An electron and a repulsive charge in a disc with a magnetic field and a flux line: local-energy bounds

In effective atomic units, H = ½(−i∇ + A)² + 1/r acts in the 2D continuum region r < 6, with ψ = 0 at r = 6. The vector potential A_φ = 0.025r + 0.5/r describes a uniform field B = 0.05 and a line of 0.5 flux quanta at the centre. States go as e^(imφ). The wave function is regular at r = 0. Bound E, the lowest level with m = −1, from both sides. Levels are counted within that sector.

Bounds, including intermediate ones, are rounded outwards (lower ones down, upper ones up). Gaps and shortfalls come from the printed numbers.

Here ½(m/r + A_φ)² = 0.125/r² − 0.0125 + 0.0003125r², so the kinetic energy has angular momentum 1/2. Since 1/r − 0.0125 + 0.0003125r² ≥ 0.165, and the lowest level without it is at least 0.137, E ≥ 0.3020.

Put r = 6x and write the radial function as r^(1/2) f(x). On 0 < x < 1,
  Hf = [−100x f″ − 200f′ + (1200 − 90x + 81x³)f]/(7200x).
The boundary condition is f(1) = 0. If f > 0 inside, E lies between the extremes of the local energy e = Hf/f (Barta). For e to stay finite, f needs f′(0) = 6f(0) (the cusp) and f″(1) = −2f′(1).

For f = a₀ + a₁x + a₂x² + a₃x³ that means 6a₀ − a₁ = 0, a₀ + a₁ + a₂ + a₃ = 0 and a₁ + 3a₂ + 6a₃ = 0, so f = 1 + 6x − 12x² + 5x³ = (1 − x)(1 + 7x − 5x²). Then e = (4770 − 2210x + 177x² + 189x³ − 135x⁴)/(2400 + 16800x − 12000x²), which is least near x = 0.90 and greatest at x = 0, so 0.38 ≤ E ≤ 1.9875.

Degree 4 allows:
  f = (1 − x)(1 + 7x + 11x² − 12x³) = 1 + 6x + 4x² − 23x³ + 12x⁴,
  f′ = 6 + 8x − 69x² + 48x³,
  f″ = 8 − 138x + 144x²,
  7200x·Hf = 4710x + 31860x² − 51879x³ + 16956x⁴ − 756x⁵ − 1863x⁶ + 972x⁷,
  e = (1570 + 12190x − 5103x² + 549x³ + 297x⁴ − 324x⁵)/(2400 + 16800x + 26400x² − 28800x³).
Expand both polynomials in x^j(1 − x)^(5 − j):
j | numerator | denominator | ratio
0 | 1570 | 2400 | 0.654
1 | 20040 | 28800 | 0.696
2 | 59357 | 117600 | 0.505
3 | 74080 | 175200 | 0.423
4 | 42696 | 100800 | 0.424
5 | 9179 | 16800 | 0.546
The denominators are positive, so f has no other zero and e is a weighted mean of the ratios. Rows 3 and 1, rounded outwards, prove 0.422 ≤ E ≤ 0.696. Subdivision sharpens that to 0.452 ≤ E ≤ 0.660, with e least near x = 0.67.

Degree 9 does better:
  f = (1 − x)(9 + 63x + 119x² + 17x³ − 133x⁴ − 106x⁵ + 108x⁶ + 24x⁷ − 23x⁸) = 9 + 54x + 56x² − 102x³ − 150x⁴ + 27x⁵ + 214x⁶ − 84x⁷ − 47x⁸ + 23x⁹,
  f′ = 54 + 112x − 306x² − 600x³ + 135x⁴ + 1284x⁵ − 588x⁶ − 376x⁷ + 207x⁸,
  f″ = 112 − 612x − 1800x² + 540x³ + 6420x⁴ − 3528x⁵ − 2632x⁶ + 1656x⁷,
  7200x·Hf = 30390x + 184740x² + 173289x³ − 247446x⁴ − 848364x⁵ + 716508x⁶ + 206190x⁷ − 253653x⁸ + 49164x⁹ − 8874x¹⁰ − 3807x¹¹ + 1863x¹²,
  e = (10130 + 71710x + 129473x² + 46991x³ − 235797x⁴ + 3039x⁵ + 71769x⁶ − 12782x⁷ + 3606x⁸ + 648x⁹ − 621x¹⁰)/(21600 + 151200x + 285600x² + 40800x³ − 319200x⁴ − 254400x⁵ + 259200x⁶ + 57600x⁷ − 55200x⁸).
Expand both polynomials in x^j(1 − x)^(10 − j):
j | numerator | denominator | ratio
0 | 10130 | 21600 | 0.46898
1 | 173010 | 367200 | 0.47116
2 | 1230713 | 2618400 | 0.47002
3 | 4879935 | 10360800 | 0.47100
4 | 11869324 | 25200000 | 0.47100
5 | 18413776 | 39175200 | 0.47004
6 | 18420564 | 39206400 | 0.46984
7 | 11723157 | 24880800 | 0.47117
8 | 4538774 | 9609600 | 0.47232
9 | 968414 | 2059200 | 0.47029
10 | 88166 | 187200 | 0.47097
Rows 0 and 8 prove 0.46898 ≤ E ≤ 0.47232. Subdivision sharpens that to 0.46898 ≤ E ≤ 0.47115, with e least at x = 0.

The next level in the sector is Δ ≈ 0.534 higher. Polynomials fitted to flatten e about a numerical solution's energy, checked exactly, give:
degree | lower | upper | gap/Δ | seconds
5 | 0.40 | 0.56 | 0.30 | 0.006
7 | 0.4676 | 0.4744 | 0.013 | 0.01
9 | 0.47069 | 0.47089 | 3.7e-4 | 0.01
11 | 0.4707854 | 0.4707893 | 7.3e-6 | 0.02
14 | 0.4707873487 | 0.4707873541 | 1.0e-8 | 0.03

At E ≈ 0.4708 the eigenfunction's series begins 1 + 6x + 6.20x² − 11.2x³ − 17.5x⁴ + 6.16x⁵, and f/9 begins 1 + 6x + 6.22x² − 11.3x³ − 16.7x⁴ + 3x⁵. The printed f of degree 9 has ⟨r⟩ ≈ 3.608, against 3.607 for the eigenfunction (both uncertified). Its bounds are 0.0041 Δ apart, while its mean energy is only 1.5e-7 Δ above E (from unrounded values). The comparison bound falls short of the best upper bound by 0.32 Δ (potential's minimum).

The sector's lowest level of H + g/r is concave in g, with slope ⟨1/r⟩. Local-energy bounds put it above 0.50101 at g = 0.1, above 0.44009 at g = −0.1 and below 0.47079 at g = 0. The two chords give 0.3022 ≤ ⟨1/r⟩ ≤ 0.3070.